Spectral gap of a quantum graph with twelve vertices and 18 wires

The wires are AC, AI, BD, BJ, CH, CK, DE, DF, DJ, EF, EL, FH, GI, GJ, HI of length 1; AB, FG, GH of length 2. The Hamiltonian is −d²/dx², with ψ continuous and outgoing slopes that add up to zero at each vertex, so λ₁ = 0. Bound the gap λ₂. Then enclose the next levels.

Bounds are rounded outwards (lower ones down, upper ones up). Percentages and ratios come from the printed bounds.

Cutting CK or EL disconnects the graph, so rearrangement compares it only with an interval of the same length 21 (Nicaise): λ₂ ≥ π²/441 ≥ 0.0223.

From above, take ψ linear on each wire, with A = 7, B = −3, C = 10, D = −6, E = −9, F = −4, G = 1, H = 4, I = 5, J = −4, K = 12, L = −11.

wire | ℓ | ∫ψ′² | ∫ψ | ∫ψ²
AB | 2 | 50 | 4 | 74/3
AC | 1 | 9 | 17/2 | 73
AI | 1 | 4 | 6 | 109/3
BD | 1 | 9 | −9/2 | 21
BJ | 1 | 1 | −7/2 | 37/3
CH | 1 | 36 | 7 | 52
CK | 1 | 4 | 11 | 364/3
DE | 1 | 9 | −15/2 | 57
DF | 1 | 4 | −5 | 76/3
DJ | 1 | 4 | −5 | 76/3
EF | 1 | 25 | −13/2 | 133/3
EL | 1 | 4 | −10 | 301/3
FG | 2 | 25/2 | −3 | 26/3
FH | 1 | 64 | 0 | 16/3
GH | 2 | 9/2 | 5 | 14
GI | 1 | 16 | 3 | 31/3
GJ | 1 | 25 | −3/2 | 13/3
HI | 1 | 1 | 9/2 | 61/3
all | 21 | 282 | 5/2 | 656

With its mean removed, λ₂ ≤ 282/(656 − (5/2)²/21) = 23688/55079 ≤ 0.4301.

On all such functions, ∫ψ′² − 0.42∫ψ² has the diagonal (1.94, 1.94, 2.58, 3.44, 2.58, 2.8, 2.16, 2.8, 2.58, 2.58, 0.86, 0.86) and the off-diagonals −1.07 for ℓ = 1 and −0.64 for ℓ = 2. Of its pivots 1.94, 1.73, 1.92, 2.75, 2.16, 1.36, 1.86, 0.479, −10.7, 2.74, 0.265, 0.034, one is negative, so these functions' gap exceeds 0.42. The rest of a general ψ vanishes at the vertices, adds its energy without a cross term, and costs at least π²/4. By Cauchy–Schwarz, 1/λ₂ ≤ 1/0.42 + 4/π², so λ₂ ≥ 0.3589. Dividing the wires into equal elements, the same two arguments give:

length | nodes | lower | upper | width/upper | time
1 | 15 | 0.407 | 0.426 | 4.5% | 1 ms
1/2 | 36 | 0.4099 | 0.4143 | 1.1% | 2 ms
1/4 | 78 | 0.4105 | 0.4117 | 0.29% | 4 ms
1/8 | 162 | 0.41071 | 0.41099 | 0.068% | 20 ms

On a wire of length ℓ, a solution of energy k² is fixed by its end values, which allows an exact count. The number of levels below k² is Σ⌊kℓ/π⌋ plus the number of negative Gaussian pivots of the vertex matrix with diagonal Σ cot kℓ and off-diagonals −1/sin kℓ.

Here every kℓ is below π, so only the pivots count.

k | pivots, A to L | count
0.6409 | 2.98, 2.61, 2.95, 4.24, 3.36, 2.04, 2.74, 0.334, −45.3, 4.01, 0.392, 0.00010 | 1
0.64091 | 2.98, 2.61, 2.95, 4.24, 3.36, 2.04, 2.74, 0.334, −45.3, 4.01, 0.392, −1.1×10⁻⁵ | 2

The count alone gives 0.410752 ≤ λ₂ ≤ 0.410766, and its lower bound is 18 times the first one.

The same count encloses the next levels, here beside Friedlander's lower bound (nπ/42)² and the levels ((n − 1)π/21)² of an interval, which are no bound in general.

n | Friedlander | interval | lower | upper
3 | 0.0503 | 0.0895 | 0.7498 | 0.7499
4 | 0.0895 | 0.201 | 0.8018 | 0.8019
5 | 0.139 | 0.358 | 1.401 | 1.402
6 | 0.201 | 0.560 | 1.755 | 1.756
7 | 0.274 | 0.806 | 1.889 | 1.890
8 | 0.358 | 1.10 | 2.315 | 2.317
9 | 0.453 | 1.43 | 3.237 | 3.239
10 | 0.559 | 1.81 | 3.615 | 3.616
11 | 0.676 | 2.24 | 4.299 | 4.301
12 | 0.805 | 2.71 | 4.997 | 4.998